Weighted clusters for the spin-1/2 XXZ model on a partly triangle-decorated martini lattice, J = (1, 0.3, 0.5, 0.8), Δ = 2

Spins 1/2 sit on the infinite martini lattice with an extra site joined to both ends of each bond of one kind. Its 2D cell has seven sites (A, B1 to B3, C1 to C3), and B2(−1,1) is B2 shifted by (−1,1) cells. Each cell's twelve bonds form four symmetry classes:
class 1, J₁ = 1: B1–B2(−1,1), B1–B3(0,1), B2–B3(1,0) (original bonds, making triangles)
class 2, J₂ = 0.3: A–B1, A–B2, A–B3 (original bonds, making three-arm stars)
class 3, J₃ = 0.5: B1–C1, B2–C2, B3–C3 (making dimers)
class 4, J₄ = 0.8: A–C1, A–C2, A–C3 (making three-arm stars)
H = Σ J (SˣᵢSˣⱼ + SʸᵢSʸⱼ + Δ SᶻᵢSᶻⱼ) counts each bond once, with Δ = 2 and ħ = 1. Bound the ground-state energy per site, e.

Bounds are rounded outwards (lower ones down, upper ones up). Gaps and percentages come from the printed numbers.

Let t₁, t₂, t₃, t₄ be the means of ⟨SˣSˣ + SʸSʸ⟩ over each class and z₁, z₂, z₃, z₄ those of ⟨SᶻSᶻ⟩ over each class. Then e = (3/7)t₁ + (9/70)t₂ + (3/14)t₃ + (12/35)t₄ + (6/7)z₁ + (9/35)z₂ + (3/7)z₃ + (24/35)z₄. One bond splits by its total Sᶻ, with levels −1, 0, 0.5 in class 1; −0.3, 0, 0.15 in class 2; −0.5, 0, 0.25 in class 3; −0.8, 0, 0.4 in class 4. Term by term, e ≥ −(3/7) × 1 − (3/7) × 0.3 − (3/7) × 0.5 − (3/7) × 0.8 > −1.1143.

Any state bounds e from above. These repeat a unit along the given cell vectors, perhaps with commuting or disjoint gates on top, so that interval arithmetic can evaluate them on the infinite lattice.
optimized unit | repeated by | e ≤
21 unentangled spins | (1,1) (1,−2) | −0.2917
14 spins with 24 commuting gates exp(−iθSᶻSᶻ), one a bond, in local axes | (1,0) (1,−2) | −0.3904
two 14-site clusters | (2,0) (0,2) | −0.4022
two 14-site clusters joined by four 4-site and two 3-site gates | (2,0) (0,2) | −0.4076

For Anderson's cluster bound, spread one cell's total couplings, 3 for t₁, 0.9 for t₂, 1.5 for t₃, 2.4 for t₄, 6 for z₁, 1.8 for z₂, 3 for z₃ and 4.8 for z₄, over the matching terms in a cluster, to make an operator W. Averaged over its symmetry copies, ⟨W⟩ = 7e in the ground state, so e ≥ λ/7 for its lowest eigenvalue λ. The weights can be tuned, and other terms added with weights that cancel over equivalent places, since neither changes that average. These are five of 35 clusters tried with tuned weights, each the best trade-off of bound and simplicity in its size range, except III, picked as a weaker contrast:
I, B1 with its four neighbours and two further sites: B1, A, C1, B3(0,1), B2(−1,1), C2, C3
II, A with its six neighbours and two further sites: A, B1, C1, B2, B3, C2, C3, B3(0,1), B2(−1,1)
III, a class-1 triangle with its six neighbours: B1, B3(0,1), B2(−1,1), C1, C3(0,1), C2(−1,1), A, A(0,1), A(−1,1)
IV, B1 with its four neighbours and six further sites: B1, A, C1, B3(0,1), B2(−1,1), B2, B3, C2, C3, C3(0,1), C2(−1,1)
V, A with its six neighbours and six further sites: A, B1, B2, B3, C1, C2, C3, B1(0,−1), B2(−1,0), B3(1,0), B3(0,1), B1(1,−1), B2(−1,1)

The table has certified lower bounds on e, with the number of free weights in brackets. The gap is from a row's best bound to the best trial state's energy, relative to that energy's magnitude, 0.4076.
cluster | sites | bonds by class | equal weights | tuned weights | added pair terms | added four-site terms | gap | seconds
I | 7 | 3+1+1+3 | −0.5136 | −0.4283 (4) | −0.4247 (6) | −0.4240 (9) | 4.0% | 0.2
II | 9 | 3+3+3+3 | −0.4426 | −0.4244 (8) | −0.4230 (16) | not run | 3.8% | 0.4
III | 9 | 3+3+3+3 | −0.4933 | none free | none free | none free | 21% | 0.1
IV | 11 | 3+3+5+3 | −0.4350 | −0.4235 (10) | −0.4206 (24) | not run | 3.2% | 1
V | 13 | 9+3+3+3 | −0.4426 | −0.4197 (2) | none free | not run | 3.0% | 2
On V, tuned weights close 65% of the gap from −0.4426 and added pair terms none. The 7 sites of I beat the 9 of III by 0.0693.

Number the sites of V from 1 to 13. Each row's terms share its weight evenly.
for | terms | equal weight | mean in a ground state of that W | tuned weight
t₁ | 2–11, 2–13, 3–10, 3–12, 4–8, 4–9 | 2 | 0.000 | 2.4
t₁ | 8–9, 10–12, 11–13 | 1 | −0.500 | 0.6
t₂ | 1–2, 1–3, 1–4 | 0.9 | 0.085 | 0.9
t₃ | 2–5, 3–6, 4–7 | 1.5 | −0.336 | 1.5
t₄ | 1–5, 1–6, 1–7 | 2.4 | −0.215 | 2.4
z₁ | 2–11, 2–13, 3–10, 3–12, 4–8, 4–9 | 4 | 0.000 | 4.14
z₁ | 8–9, 10–12, 11–13 | 2 | −0.250 | 1.86
z₂ | 1–2, 1–3, 1–4 | 1.8 | 0.109 | 1.8
z₃ | 2–5, 3–6, 4–7 | 3 | −0.204 | 3
z₄ | 1–5, 1–6, 1–7 | 4.8 | −0.154 | 4.8
Equal weights let z₁ be −0.250 on 8–9 but 0.000 on the equivalent 2–11. Tuning gives these two terms the weights 0.62 and 0.69, and both means become −0.081 in a mixture of the tuned W's lowest states. For total Sᶻ = 1/2, 3/2, 5/2, 7/2, 9/2, W's lowest levels are −2.9383, −2.9231, −2.9363, −1.8523, −0.7415, and no other sector goes below the least of them. With these rounded weights, interval Cholesky factorization proves W ≥ −2.9383, so e ≥ −0.4198. The table's −0.4197 comes from a separate certificate, with the weights tuned to seven decimals.

The best lower bound is the table's entry for V with tuned weights, whose certificate isn't printed. So −0.4197 ≤ e ≤ −0.4076, which is 0.1159 to 0.1280 below the unentangled state's −0.2917. Diagonalizing 14 sites with periods (1,0) (1,−2) gives an uncertified −0.4119.
uncertified mean | optimum of cluster V | best trial state | difference × coefficient in e
t₁ | −0.1561 | −0.1530 | 0.0013
t₂ | 0.0580 | 0.0383 | −0.0025
t₃ | −0.2667 | −0.2031 | 0.0136
t₄ | −0.2141 | −0.2071 | 0.0024
z₁ | −0.0811 | −0.0810 | 0.0001
z₂ | 0.0862 | 0.0979 | 0.0030
z₃ | −0.1663 | −0.1616 | 0.0020
z₄ | −0.1620 | −0.1735 | −0.0079
The last column adds up to 0.0120, which differs from cluster V's gap of 0.0121 owing to rounding.

Retuning cluster IV, without added terms, at other values of Δ gives these bounds, beside some of its uncertified means:
Δ | e ≥ | z₁ | z₂ | z₃ | z₄
0.5 | −0.2629 | −0.08 | 0.03 | −0.14 | −0.11
1 | −0.3134 | −0.08 | 0.05 | −0.15 | −0.13
1.5 | −0.3671 | −0.08 | 0.07 | −0.16 | −0.14
2.5 | −0.4819 | −0.08 | 0.10 | −0.18 | −0.17
3 | −0.5422 | −0.08 | 0.12 | −0.18 | −0.18
4 | −0.6670 | −0.08 | 0.15 | −0.19 | −0.20
Used as a trial state at another Δ, the original ground state has energy e + ((3/7)z₁ + (9/70)z₂ + (3/14)z₃ + (12/35)z₄)(Δ − 2), which can't be below that row's bound. Since e ≤ −0.4076, Δ = 4 gives (3/7)z₁ + (9/70)z₂ + (3/14)z₃ + (12/35)z₄ ≥ (−0.6670 + 0.4076)/2 ≥ −0.130 and Δ = 0.5 gives (3/7)z₁ + (9/70)z₂ + (3/14)z₃ + (12/35)z₄ ≤ (−0.2629 + 0.4076)/(−1.5) ≤ −0.096.